Bounds from concavity in the Hubbard model on the chain at n = 1

Spin-½ electrons move on an infinite one-dimensional lattice. The bonds are j–(j+1). Each site has two bonds.

  H = −Σ_bonds t T_ij + Σ_sites (U/2) q_i²,

with T_ij = Σ_σ (c†_iσ c_jσ + h.c.) and q_i = n_i − 1. Here t = 1 and U = 10. There is n = 1 electron per site, and e is the ground-state energy per site. What do energy bounds at other values of U prove about w = ⟨∂H/∂U⟩ per site, in any ground state at U = 10?

Bounds on e and w are rounded outwards (lower ones down, upper ones up). Gaps come from the printed numbers.

Here w = 0.5⟨q_i²⟩, averaged over equivalent terms. The ground state at U = 10 is a trial state at any other U, so e(U) ≤ e(10) + (U − 10)w. A lower bound at a larger U therefore limits w from below, and one at a smaller U from above.

Lower bounds come from Anderson's argument. In a symmetry-averaged state equivalent terms have equal means, so one cell of H has the same mean as any cluster operator h with the same total coefficient for each type of term. That mean is at least the lowest level of h over all particle numbers. The coefficients are optimized on the sites 0 1 2 3, and then on 0 1 2 3 4 5 6 7, there with T_ij and S_i·S_j allowed on further pairs (S_i the spin at i), in 9 s a point. Upper bounds are from matrix-product states of bond dimension up to 56. The gap between the two is given relative to the energy that the upper bound gains over uncorrelated sites, filled at random so as to minimize just the on-site terms. These have energy 0.

At U = 10, with sites numbered from 1 as listed, the coefficients on four sites round to
  h = −0.5(T_12 + T_34)/2 − 0.5 T_23 + 0.16(q_1² + q_4²)/2 + 4.84(q_2² + q_3²)/2.
With 0, 1, 2, … electrons the lowest levels are about 5.00, 2.06, −0.09, −0.20, −0.302, −0.20, −0.09, 2.06, 5.00. The proved minimum gives e ≥ −0.3022.

At U = 20, the coefficients on four sites round to
  h = −0.5(T_12 + T_34)/2 − 0.5 T_23 + 0.09(q_1² + q_4²)/2 + 9.91(q_2² + q_3²)/2.
The levels are about 10.00, 4.53, −0.04, −0.09, −0.151, −0.09, −0.04, 4.53, 10.00. The proved minimum gives e ≥ −0.1507.

The table's other lower bounds, including all those on 8 sites, come from separate certificates that are not shown. Unless stated otherwise, what follows uses the better lower bound in each row.
U | lower bound, 4 sites | lower bound, 8 sites | upper bound | gap
0 | −1.4143 | −1.3066 | – | –
2.5 | −0.8936 | −0.7905 | – | –
5 | −0.5743 | −0.4993 | −0.4864 | 2.7%
7.5 | −0.4001 | −0.3543 | – | –
10 | −0.3022 | −0.2726 | −0.2671 | 2.1%
15 | −0.2013 | −0.1853 | – | –
20 | −0.1507 | −0.1400 | −0.1372 | 2.0%
30 | −0.1003 | −0.0938 | – | –
40 | −0.0751 | −0.0705 | – | –

The chords from U = 10 are:
  to 0: w ≤ (−0.2671 + 1.3066)/10 ≤ 0.104
  to 2.5: w ≤ (−0.2671 + 0.7905)/7.5 ≤ 0.070
  to 5: w ≤ (−0.2671 + 0.4993)/5 ≤ 0.047
  to 7.5: w ≤ (−0.2671 + 0.3543)/2.5 ≤ 0.035
  to 15: w ≥ (−0.1853 + 0.2671)/5 ≥ 0.016
  to 20: w ≥ (−0.1400 + 0.2671)/10 ≥ 0.012
  to 30: w ≥ (−0.0938 + 0.2671)/20 ≥ 0.008
  to 40: w ≥ (−0.0705 + 0.2671)/30 ≥ 0.006
So 0.016 ≤ w ≤ 0.035, from U = 15 and 7.5. The trial state has 0.025 (uncertified). With four sites the range is 0.013 to 0.054.

At U = 5 the best chords go to 7.5 and 2.5: w ≥ (−0.3543 + 0.4864)/2.5 ≥ 0.052 and w ≤ (−0.4864 + 0.7905)/2.5 ≤ 0.122, against 0.076 in the trial state.
At U = 20 the best chords go to 30 and 15: w ≥ (−0.0938 + 0.1372)/10 ≥ 0.004 and w ≤ (−0.1372 + 0.1853)/5 ≤ 0.010, against 0.007 in the trial state.
Thus w falls by at least 0.042 from U = 5 to 20. Concavity also fills in the table: e(12.5) is at least the average of −0.2726 and −0.1853, so at least −0.2290, and at most −0.2671 + 2.5 × (0.035) ≤ −0.1796.